First hole band in a continuum model of WSe₂/MoS₂ at 3°

Take a moiré period of 5.0 nm and a mass of 0.43 mₑ, rounded so that a wave p = (h, j), in reciprocal vectors 60° apart, costs 187|p|² = 187(h² + hj + j²) meV. Summing over g = (1, 0), (−1, 1), (0, −1), and with illustrative couplings, one valley's holes see −10 Σ cos(g·r + 45°). K is (1/3, 1/3). With bands E₁(k) ≤ E₂(k) ≤ …, bound the first one's width W and the gap Δ = min E₂ − max E₁.

Bounds not marked as approximate are rounded outwards (lower ones down, upper ones up), scaled squared distances up and margins down. Percentages and bounds on W and Δ come from the printed numbers.

The potential is at least −21.3, so H ≥ 187|p|² − 21.3. Using that on the waves beyond a cutoff, in the Schur complement, gives a lower matrix to set against Ritz's. At Γ and ±K, combine each wave with its turns by 120°, which takes (1, 0) to (−1, 1), and by 240°, weighted by 1, ωᵐ and ω²ᵐ, with ω = exp(2πi/3). H conserves this rotation index m, and the waves with |p|² ≤ 1/3 give these small matrices:

k | m | diagonal entry | lowest level ≤ | with more waves
Γ | 0 | 0 | 0 | [−0.8, −0.7]
Γ | 1 | – | – | [181.8, 181.9]
Γ | 2 | – | – | [181.8, 181.9]
K | 0 | 187/3 − 10 cos 45° ≈ 55.26 | 55.3 | [54.8, 54.9]
K | 1 | 187/3 − 10 cos 165° ≈ 71.99 | 72.0 | [71.3, 71.4]
K | 2 | 187/3 − 10 cos 285° ≈ 59.75 | 59.8 | [59.5, 59.6]

Time reversal gives −K the levels of K, with m = 1 and 2 exchanged. In the whole zone |k| ≤ 1/√3, and one lower matrix serves for all levels below 179 if the omitted waves lie higher:

waves | omitted waves at least | upper − lower for E₁ and E₂ at the corners
13 | 187(√4 − 1/√3)² − 21.3 ≈ 357 | up to about 0.14
19 | 187(√7 − 1/√3)² − 21.3 ≈ 779 | up to about 8.6×10⁻⁵

The symmetry k → −k, the rotations and a mirror with complex conjugation leave 1/12 of the zone, a triangle with corners Γ = (0, 0), M = (1/2, 0) and K = (1/3, 1/3). Cut it into cells, and let μ ≤ E₁ be the lower matrix's least eigenvalue. For any point c, μ − 187|k − c|² is concave in k, so its least value at the corners bounds the whole cell. With rounded entries, four triangles give E₁ ≥ −0.9:

corners | μ there | c | 187 × squared distance to c | least difference
Γ, (1/4, 0), (1/12, 1/12) | −0.8, 10.8, 3.0 | Γ | 0, 11.7, 3.9 | −0.9
(1/12, 1/12), (1/4, 0), (1/6, 1/6) | 3.0, 10.8, 14.6 | (1/12, 1/12) | 0, 3.9, 3.9 | 3.0
(1/6, 1/6), M, K | 14.6, 41.3, 54.8 | (1/6, 1/6) | 0, 15.6, 15.6 | 14.6
(1/4, 0), M, (1/6, 1/6) | 10.8, 41.3, 14.6 | (1/4, 0) | 0, 11.7, 3.9 | 10.7

From above, freeze each cell's lowest state at its centre. Its energy is convex in k, so the corners prove E₁ ≤ 59.8:

corners | frozen state's energy there
Γ, M, (1/6, 1/6) | −0.5, 45.6, 14.7
(1/6, 1/6), (1/3, 1/12), (1/4, 1/4) | 14.8, 26.2, 33.8
(1/4, 1/4), (1/3, 1/12), K | 33.9, 26.4, 59.8
(1/3, 1/12), M, K | 27.5, 43.7, 59.0

E₂ is bounded from below like E₁, after adding to the lower matrix a large multiple of the projector on the centre's lowest state, which has rank one. Conversely, E₁ ≤ −0.77177 at Γ, E₁ ≥ 54.87482 at K and E₂ ≤ 50.60042 at M, so Δ ≤ −4.27440 and W ≥ 55.64659. The slack is the distance to that, as a share of it. Now bisect the worst cell repeatedly, each half keeping its parent's bound if that is better. Here the corner values and distances aren't rounded.

triangles, at most | min E₁ ≥ | max E₁ ≤ | min E₂ ≥ | W ≤ | slack | time
4 | −0.8 | 59.8 | 46.7 | 60.6 | 8.9% | 69 ms
16 | −0.78 | 55.64 | 49.89 | 56.42 | 1.4% | 0.2 s
64 | −0.77205 | 54.87490 | 50.59967 | 55.64695 | 0.00065% | 0.8 s

So 55.64659 ≤ W ≤ 55.64695 and −4.27523 ≤ Δ ≤ −4.27440 meV. The bands overlap in energy, so these bounds don't show that band 1 is separate.

As the amplitude varies from its 10 meV, these are the lowest state's m and the least margin by which it lies below the next:

amplitude | Γ | K | −K
2 | 0, by 185 | 0, by 0.90 | 0, by 0.90
6 | 0, by 181 | 0, by 2.7 | 0, by 2.7
20 | 0, by 170 | 0, by 9.8 | 0, by 9.8
60 | 0, by 152 | 0, by 33 | 0, by 33